Necessary and sufficient conditions for the well r/(1 + r)⁵ to bind

In the continuum in three dimensions, H = −∇² − g v(r) (ħ = 1, mass ½), with v(r) = r/(1 + r)⁵. For angular momenta ℓ = 0, 1, 2, 3, 5, 6 and 15, bound the coupling at which the first bound state appears.

Bounds and their coefficients are rounded outwards (lower bounds down, sufficient couplings up). The table of lower bounds and the errors come from the printed numbers.

With t = ln r and λ = ℓ + ½, a sector binds exactly when some w(t), which stands for √r times the radial function, has ∫(w′² + λ²w²) dt < g∫q w² dt, where q = r²v. Hölder's inequality and the sharp Sobolev inequality on the line then require g^p I(p) ≥ C(2λ)^(2p−1), with I(p) = ∫q^p dt and C = p^p Γ(p)²/((p − 1)^(p−1) Γ(2p)) (Glaser–Martin–Grosse–Thirring). p = 1 is Bargmann's condition. Below, y = 1 + r.

I(1) = ∫₁^∞ [1/y³ − 2/y⁴ + 1/y⁵] dy = 1/2 − 2/3 + 1/4 = 1/12 ≈ 0.0833333, so g ≥ 24λ
I(5/4) = ∫ r^(11/4)/(1 + r)^(25/4) dr ≈ 0.0318058, so g ≥ 40.677λ^(6/5)
I(3/2) = ∫ r^(7/2)/(1 + r)^(15/2) dr = 16/1287 ≈ 0.0124320, so g ≥ 47.586λ^(4/3)
I(2) = ∫₁^∞ [1/y⁵ − 5/y⁶ + 10/y⁷ − 10/y⁸ + 5/y⁹ − 1/y¹⁰] dy = 1/4 − 1 + 5/3 − 10/7 + 5/8 − 1/9 = 1/504 ≈ 0.00198413, so g ≥ 51.845λ^(3/2)
I(3) = ∫₁^∞ [1/y⁷ − 8/y⁸ + 28/y⁹ − 56/y¹⁰ + 70/y¹¹ − 56/y¹² + 28/y¹³ − 8/y¹⁴ + 1/y¹⁵] dy = 1/6 − 8/7 + 7/2 − 56/9 + 7 − 56/11 + 7/3 − 8/13 + 1/14 = 1/18018 ≈ 0.0000555001, so g ≥ 50.622λ^(5/3)
I(4) = ∫₁^∞ [1/y⁹ − 11/y¹⁰ + 55/y¹¹ − 165/y¹² + 330/y¹³ − 462/y¹⁴ + 462/y¹⁵ − 330/y¹⁶ + 165/y¹⁷ − 55/y¹⁸ + 11/y¹⁹ − 1/y²⁰] dy = 1/8 − 11/9 + 11/2 − 15 + 55/2 − 462/13 + 33 − 22 + 165/16 − 55/17 + 11/18 − 1/19 = 1/604656 ≈ 1.65383×10⁻⁶, so g ≥ 47.848λ^(7/4)
I(6) = 1/622751220 ≈ 1.60578×10⁻⁹, so g ≥ 43.599λ^(11/6)
p → ∞ is Hardy's bound. q peaks at r ≈ 1.50, where dq/dr = −r²(2r − 3)/(1 + r)⁶ vanishes, and q ≤ 0.03456 gives g ≥ 28.935λ².

The resulting lower bounds on g are:
ℓ | p = 1 | 5/4 | 3/2 | 2 | 3 | 4 | 6 | ∞
0 | 12.0 | 17.7 | 18.884 | 18.32 | 15.9 | 14.2 | 12.2 | 7.23
1 | 36.0 | 66.1 | 81.7 | 95.2 | 99.50 | 97.2 | 91.6 | 65.1
2 | 60.0 | 122 | 161 | 204 | 233.1 | 237.82 | 233.9 | 180
3 | 84.0 | 182 | 252 | 339 | 408 | 428.5 | 433.44 | 354
5 | 132 | 314 | 461 | 668 | 867 | 945 | 992.6 | 875
6 | 156 | 384 | 577 | 859 | 1146 | 1266 | 1348 | 1222
15 | 372 | 1090 | 1839 | 3163 | 4877 | 5793 | 6633 | 6951

Martin's s-wave condition is g² ∫v dr ∫r²v dr ≥ 1. Here ∫v dr = 1/3 − 1/4 = 1/12 ≈ 0.0833333 and ∫r²v dr = 1 − 3/2 + 1 − 1/4 = 1/4 = 0.25, so g ≥ 6.9.

Any trial w gives a sufficient coupling, the left side's integral over the right's. Calogero's has a kink at r = R, and the Sobolev optimizers are smooth.
ℓ = 0: √min(r/R, R/r) with R = 1.6 gives 1/0.043999, or 22.8. √sech(ln(r/1.6)) gives (3π/8)/0.0620055, or 19.000.
ℓ = 1: min(r/R, R/r)^(3/2) with R = 1.5 gives 3/0.020791, or 144.3. sech²(3 ln(r/1.5)/4) gives (24/5)/0.0481457, or 99.698.
ℓ = 2: min(r/R, R/r)^(5/2) with R = 1.5 gives 5/0.013245, or 378. sech³(5 ln(r/1.5)/6) gives (64/7)/0.03841985, or 237.973.
ℓ = 3: min(r/R, R/r)^(7/2) with R = 1.5 gives 7/0.0096499, or 726. sech⁵(7 ln(r/1.5)/10) gives (512/33)/0.0357071, or 434.52.
ℓ = 5: min(r/R, R/r)^(11/2) with R = 1.5 gives 11/0.0062233, or 1768. sech⁸(11 ln(r/1.5)/16) gives (32768/1105)/0.0296327, or 1000.8.
ℓ = 6: min(r/R, R/r)^(13/2) with R = 1.5 gives 13/0.0052800, or 2463. sech⁸(13 ln(r/1.5)/16) gives (32768/935)/0.0255903, or 1369.51.
ℓ = 15: min(r/R, R/r)^(31/2) with R = 1.6 gives 31/0.0022214, or 13956. sech⁸(31 ln(r/1.5)/16) gives (1015808/12155)/0.0112353, or 7439.

A validated node count gives the true thresholds, and relative errors are measured from the middle of its interval. The table has them for the better upper bound and for the best finite p above. Its last columns share out the latter's loss, unless that is negligible, between the two inequalities, in the true state (uncertified).
ℓ | between | upper bound's error | p | its error | Hölder's share | Sobolev's
0 | 18.9562 and 18.9563 | 0.23% | 3/2 | 0.38% | 63% | 37%
1 | 99.6054 and 99.6055 | 0.093% | 3 | 0.11% | 66% | 34%
2 | 237.8941 and 237.8942 | 0.033% | 4 | 0.031% | 65% | 35%
3 | 433.986 and 433.987 | 0.12% | 6 | 0.13% | 55% | 45%
5 | 999.71 and 999.72 | 0.11% | 6 | 0.71% | 53% | 47%
6 | 1369.368 and 1369.369 | 0.010% | 6 | 1.6% | 52% | 48%
15 | 7300.3 and 7300.4 | 1.9% | 6 | 9.1% | 53% | 47%